Blume–Emery–Griffiths model on the lattice of corner-sharing octahedra, with J₁, J₂, J₂′, K₁ and D

The infinite lattice of corner-sharing octahedra consists of the integer points (x, y, z) with exactly one odd coordinate, with metric R² = x² + y² + z². Each site has a spin S = 0 or ±1, and H = Σ J SᵢSⱼ + Σ K Sᵢ²Sⱼ² + Σ D Sᵢ², counting each pair once, with couplings labelled by symmetry class.

class | R² | example | pairs per site
1 | 2 | (1,0,0) to (0,1,0) | 4
2 | 4 | (0,1,0) to (2,1,0), ends share 2 class-1 neighbours | 2
2′ | 4 | (−1,0,0) to (1,0,0), ends share 4 class-1 neighbours | 1

Bound the ground-state energy per site, E₀, for (J₁, J₂, J₂′, K₁, D) = (5, 5, 5, 1, −2), (4, 1, 2, −3, 9), (5, −2, 1, −4, 4) and (4, −1, 3, 2, 1).

With spatial averages Q = ⟨S²⟩, C = ⟨SᵢSⱼ⟩ and X = ⟨Sᵢ²Sⱼ²⟩, the energy per site is E = 4J₁C₁ + 2J₂C₂ + J₂′C₂′ + 4K₁X₁ + DQ. An inequality that holds in every state of a small cluster can be averaged over all the cluster's symmetry images. That makes it a linear constraint on these moments in any configuration, periodic or not. Below, a, b, c, … are the values on a cluster's sites, in order, and brackets give the classes of their pairs. Each step adds a constraint that the last optimum violates, and minimizes E again. The steps were picked from a wider search, with the final certificate known.

For (5, 5, 5, 1, −2), E = −2Q + 20C₁ + 10C₂ + 5C₂′ + 4X₁. Term by term, E ≥ −37 at the moments (Q, C₁, C₂, C₂′, X₁) = (1, −1, −1, −1, 0).
On the pair a (1,0,0), b (0,1,0) [in class 1], ab + a²b² ≥ 0 in all 3² states, so L₁ = C₁ + X₁ ≥ 0. It was −1 at the last optimum; now linear programming gives E ≥ −33 at (1, −1, −1, −1, 1).
On the right triangle a (1,0,0), b (0,1,0), c (2,1,0) [ab, ac in class 1; bc in 2], 2a² + b² + c² + 2ab + 2ac + 2bc − a²b² − a²c² ≥ 0 in all 3³ states, so L₂ = 2Q + 2C₁ + C₂ − X₁ ≥ 0. It was −2; now E ≥ −67/3 at (1, −1/3, −1, −1, 1/3).
On the sites of L₁, −a² − b² + a²b² ≥ −1 in all 3² states, so L₃ = 1 − 2Q + X₁ ≥ 0. It was −2/3; now E ≥ −16 at (1/2, 0, −1, −1, 0).
On (0,1,0), (2,1,0) [in class 2], a² + b² + 2ab ≥ 0 in all 3² states, so L₄ = Q + C₂ ≥ 0. It was −1/2; now E ≥ −77/5 at (3/5, −1/5, −3/5, −1, 1/5).
On (−1,0,0), (1,0,0), (0,1,0) [ac, bc in 1; ab in 2′], a² + b² + 2ab + ac + bc ≥ 0 in all 3³ states, so L₅ = Q + C₁ + C₂′ ≥ 0. It was −3/5; now E ≥ −13 at (1, 0, −1, −1, 1).
The certificate is E + 13 = 8L₂ + 12L₃ + 2L₄ + 4L₅ + (1 + C₂′), in which no term is negative. From above, a search of periodic cells suggests S = −1 where x + y + z ≡ 1 mod 4; otherwise S = +1 (6-site cell). Per cell SᵢSⱼ sums to 0 over 24, −12 over 12 and −6 over 6 pairs, which matches the optimum, so E₀ = −13.
Relative to the ordering energy (a uniformly random configuration’s energy minus this one’s), 4/9 + 13 = 121/9, the gap went 179%, 149%, 69%, 22%, 18%, 0, and dropping one constraint reopens it to 112% (L₂), 57% (L₃), 3.7% (L₄) or 18% (L₅). For general couplings the multipliers are (4J₁ + 2J₂ − 8K₁ − D)/3 on L₂, (4J₁ + 2J₂ + 4K₁ − D)/3 on L₃, (4J₂ + 8K₁ + D − 4J₁)/3 on L₄, (4J₁ − 4J₂ + 16K₁ + 2D)/3 on L₅ and (4J₂ + 3J₂′ − 4J₁ − 16K₁ − 2D)/3 on (1 + C₂′). Varying J₂′ alone, the proof holds for J₂′ ≥ 4.

For (4, 1, 2, −3, 9), E = 9Q + 16C₁ + 2C₂ + 2C₂′ − 12X₁. With L₁ to L₅, E ≥ −17 at (1, −1, 1, 0, 1).
On (1,0,0), (0,1,0), (0,0,1) [all pairs in class 1], 2a² + 2b² + 2c² + 3ab + 3ac + 3bc − a²b² − a²c² − b²c² ≥ 0 in all 3³ states, so L₆ = 2Q + 3C₁ − X₁ ≥ 0. It was −2; now E ≥ −31/3 at (1, −1/3, −1/3, −2/3, 1).
On the sites of L₅, a² + b² + 2c² + 2ab + 2ac + 2bc − a²c² − b²c² ≥ 0 in all 3³ states, so L₇ = 2Q + 2C₁ + C₂′ − X₁ ≥ 0. It was −1/3; now E ≥ −29/3 at (1, −1/3, −1/3, −1/3, 1).
On a (0,−1,0), b (−1,0,0), c (1,0,0), d (0,1,0), e (0,0,1), add these lines, whose means follow the arrows:
  2e² + a² + b² + c² + d² → 6Q
  3(ae + be + ce + de) + 2(ab + ac + bd + cd) → 20C₁
  2(ad + bc) → 4C₂′
Over 3⁵ states the least sum is 0, so L₈ = 3Q + 10C₁ + 2C₂′ ≥ 0. It was −1; now E ≥ −44/5 at (4/5, −1/5, −1/5, −1/5, 1).
On the sites of L₁, a² + b² − 2a²b² ≥ 0 in all 3² states, so L₉ = Q − X₁ ≥ 0. It was −1/5; now E ≥ −26/3 at (1, −1/3, −1/3, 1/6, 1).
On the regular octahedron a (0,0,−1), b (0,−1,0), c (−1,0,0), d (1,0,0), e (0,1,0), f (0,0,1), add:
  a² + b² + c² + d² + e² + f² → 6Q
  2(ab + ac + ad + ae + bc + bd + bf + ce + cf + de + df + ef) → 24C₁
  2(af + be + cd) → 6C₂′
Over 3⁶ states the least sum is 0, so L₁₀ = Q + 4C₁ + C₂′ ≥ 0. It was −1/6; now E ≥ −25/3 at (1, −1/3, −1/3, 1/3, 1).
The certificate is E + 25/3 = 2L₂ + (4/3)L₆ + (1/3)L₉ + 2L₁₀ + (25/3)(1 − X₁). Take S = −1 at (0,1,0), (1,2,0), (0,0,1), (1,2,2), (0,3,2), (0,0,3); otherwise S = +1, with periods (2,0,2), (2,0,−2), (0,4,0) (12-site cell). Per cell SᵢSⱼ sums to −16 over 48, −8 over 24 and 4 over 12 pairs, which matches the optimum, so E₀ = −25/3.
Relative to the ordering energy, 2/3 + 25/3 = 9, the gap went 96%, 22%, 15%, 5.2%, 3.7%, 0, and dropping one constraint reopens it to 15% (L₂), 7.4% (L₆), 1.1% (L₉) or 3.7% (L₁₀). The simpler choice of S = −1 where x + y + z ≡ 1 mod 4; otherwise S = +1 (6-site cell) has moments (1, 0, −1, −1, 1), so the certificate's nonzero term is L₆ = 1, and it lies (4/3)·1 = 4/3 above the lower bound.

For (5, −2, 1, −4, 4), E = 4Q + 20C₁ − 4C₂ + C₂′ − 16X₁. With L₁ to L₁₀, E ≥ −67/3 at (1, −1/3, 1, 1/3, 1).
The certificate is E + 67/3 = (16/3)L₆ + L₁₀ + (23/3)(1 − Q) + 4(1 − C₂) + (32/3)(1 − X₁). Take S = −1 at (1,0,0), (0,0,1), (1,0,2); otherwise S = +1, with periods (2,0,0), (0,2,0), (0,0,4) (6-site cell). Per cell SᵢSⱼ sums to −8 over 24, 12 over 12 and 2 over 6 pairs, which matches the optimum, so E₀ = −67/3.
Relative to the ordering energy, −40/9 + 67/3 = 161/9, dropping one constraint reopens the gap to 15% (L₆) or 0.93% (L₁₀). As C₂′ = 1/3 − (4/3)L₆ + L₁₀ − (5/3)(1 − Q) + (4/3)(1 − X₁), any configuration within ε of E₀ has 1/3 − (1/4)ε ≤ C₂′ ≤ 1/3 + ε.

For (4, −1, 3, 2, 1), E = Q + 16C₁ − 2C₂ + 3C₂′ + 8X₁. With L₁ to L₁₀, E ≥ −3 at (1/2, 0, 1, −1/2, 0).
On the sites of L₄, the integer N = a−b has ⟨N⟩ = 0 and ⟨N²⟩ = 2Q − 2C₂, so N(N−1) ≥ 0 gives L₁₁ = Q − C₂ ≥ 0. It was −1/2; now E ≥ −2 at (1/2, 0, 1/2, −1/2, 0).
On the sites of L₆, −a² − b² − c² + a²b² + a²c² + b²c² ≥ −1 in all 3³ states, so L₁₂ = 1 − 3Q + 3X₁ ≥ 0. It was −1/2; now E ≥ −4/3 at (1/3, 0, 1/3, −1/3, 0).
The certificate is E + 4/3 = 4L₁ + 3L₁₀ + 2L₁₁ + (4/3)L₁₂. Take S = −1 at (1,0,0); S = +1 at (0,0,1); otherwise S = 0, with periods (2,0,0), (0,2,0), (0,0,2) (3-site cell). Per cell SᵢSⱼ sums to −4 over 12, 4 over 6 and 2 over 3 pairs, and the moments are (2/3, −1/3, 2/3, 2/3, 1/3), so E₀ = −4/3.
Relative to the ordering energy, 38/9 + 4/3 = 50/9, the gap went 30%, 12%, 0, and dropping one constraint reopens it to 13% (L₁), 7.7% (L₁₀), 24% (L₁₁) or 12% (L₁₂).

The searches whose results were kept took 0.5 s.